Random isotopes in a harmonic rhombic chain: the zero-point energy

Atoms of mass 1 on the infinite rhombic chain (each hub A is linked to the next through two B sites in parallel) have one displacement x each. An A site (1/3 of all) has 4 neighbours, and a B site has 2 neighbours. A bond costs ½K(x_i − x_j)², with K = 1, and each site has a tether 2x². Independently, with probability 1/4, each B atom has its mass multiplied by 1/4.
Bound the quantum ground-state energy per atom, e, with ħ = 1.

Bounds and ranges, including those in percent, are rounded outwards (lower ends down, upper ends up). Gaps and other percentages come from the printed bounds.

Let ξ = 1 or 4 be the factor on a B atom's inverse mass, so that ξ_k = ⟨ξᵏ⟩ = 7/4, 19/4, 67/4, 259/4. With D the force-constant matrix in mass-weighted coordinates, e = ½ tr √D per atom. This is 1.278400 to 1.278401 if every ξ = 1, and 2.091427 to 2.091428 if every ξ = 4. It is jointly concave in the ξ's and, as a trace norm, jointly convex in their square roots. By Jensen's inequality, the uniform crystal with ξ = 7/4 gives e ≤ 1.5406, and that with ξ = 25/16 = ⟨√ξ⟩² gives e ≥ 1.4813. With Φ the force constants, D has the spectrum of D′ = √Φ M⁻¹ √Φ, which is linear in the ξ's. Raising one ξ lowers D′^(−1/2), and with it the slope of e in any other, so e is also concave in the probability. Two pure domains thus give e ≥ 3/4 × 1.278400 + 1/4 × 2.091427 ≥ 1.4816.

At most μ₀ = 1 mode per atom can have ω > 0. The moments μ_k = tr Dᵏ per atom are sums over closed walks on the atoms. Staying has the weight 8/m on A and 6/m on B, and stepping along a bond −K/m. Using one B atom j times brings a factor ξ_j:
μ₁ = 8/3 + 4ξ₁ = 29/3
μ₂ = 64/3 + (8/3)ξ₁ + 24ξ₂ = 140
μ₃ = 512/3 + 32ξ₁ + 24ξ₂ + 144ξ₃ = 8258/3
μ₄ = 4096/3 + (1024/3)ξ₁ + (784/3)ξ₂ + (32/3)ξ₁² + 192ξ₃ + 864ξ₄ = 187190/3

Now 2e sums ω over the modes, and μ_k sums ω²ᵏ. By Hölder's inequality, e ≤ ½√(μ₀μ₁) ≤ 1.5546 and e ≥ ½√(μ₁³/μ₂) ≥ 1.2700. Polynomials that are nonnegative for ω ≥ 0 and have no odd power beyond ω, summed over the modes, do better:
(ω − 3)²(ω − 5)²(ω² + 16ω + 79) = ω⁶ − 83ω⁴ + 3811ω² − 15360ω + 17775 ≥ 0, so 30720e ≤ 17775μ₀ + 3811μ₁ − 83μ₂ + μ₃, or e ≤ 1.4892.
ω(ω − 3)²(ω − 5)²(79ω³ + 1264ω² + 7201ω + 15360) = 79ω⁸ − 5597ω⁶ + 145549ω⁴ − 2066175ω² + 3456000ω ≥ 0, so 6912000e ≥ 2066175μ₁ − 145549μ₂ + 5597μ₃ − 79μ₄, or e ≥ 1.4573.

Such polynomials with n double roots need the moments up to μ_2n, and the best roots are Gauss nodes. The moments are exact, from an expansion in the fluctuations of ξ with the listed number of terms.
n | μ_2n/μ_(2n−1) | terms | e ≥ | e ≤ | gap/upper bound | seconds from n − 1 to n
2 | 22.7 | 83 | 1.4691 | 1.4845 | 1.0% | 0.003
3 | 24.3 | 230 | 1.48075 | 1.48175 | 0.067% | 0.004
4 | 24.5 | 581 | 1.481431 | 1.481683 | 0.017% | 0.006
5 | 24.5 | 1302 | 1.481647 | 1.481662 | 0.0010% | 0.007
6 | 24.5 | 2742 | 1.481657 | 1.481661 | 0.00027% | 0.01
In all, 1.481657 ≤ e ≤ 1.481661.

The random mixture lies at most 0.00029% above two pure domains. At other probabilities, with n = 15:
probability | μ₁ | μ₂ | e ≥ | e ≤ | excess over domains
0.1 | 118/15 | 84.8 | 1.359705 | 1.359706 | 0.00009% to 0.00025%
0.5 | 38/3 | 232 | 1.684918 | 1.684919 | 0.0002% to 0.0004%
0.75 | 47/3 | 324 | 1.888174 | 1.888175 | 0.0001% to 0.0003%
0.9 | 262/15 | 379.2 | 2.010126 | 2.010127 | 0.00003% to 0.00014%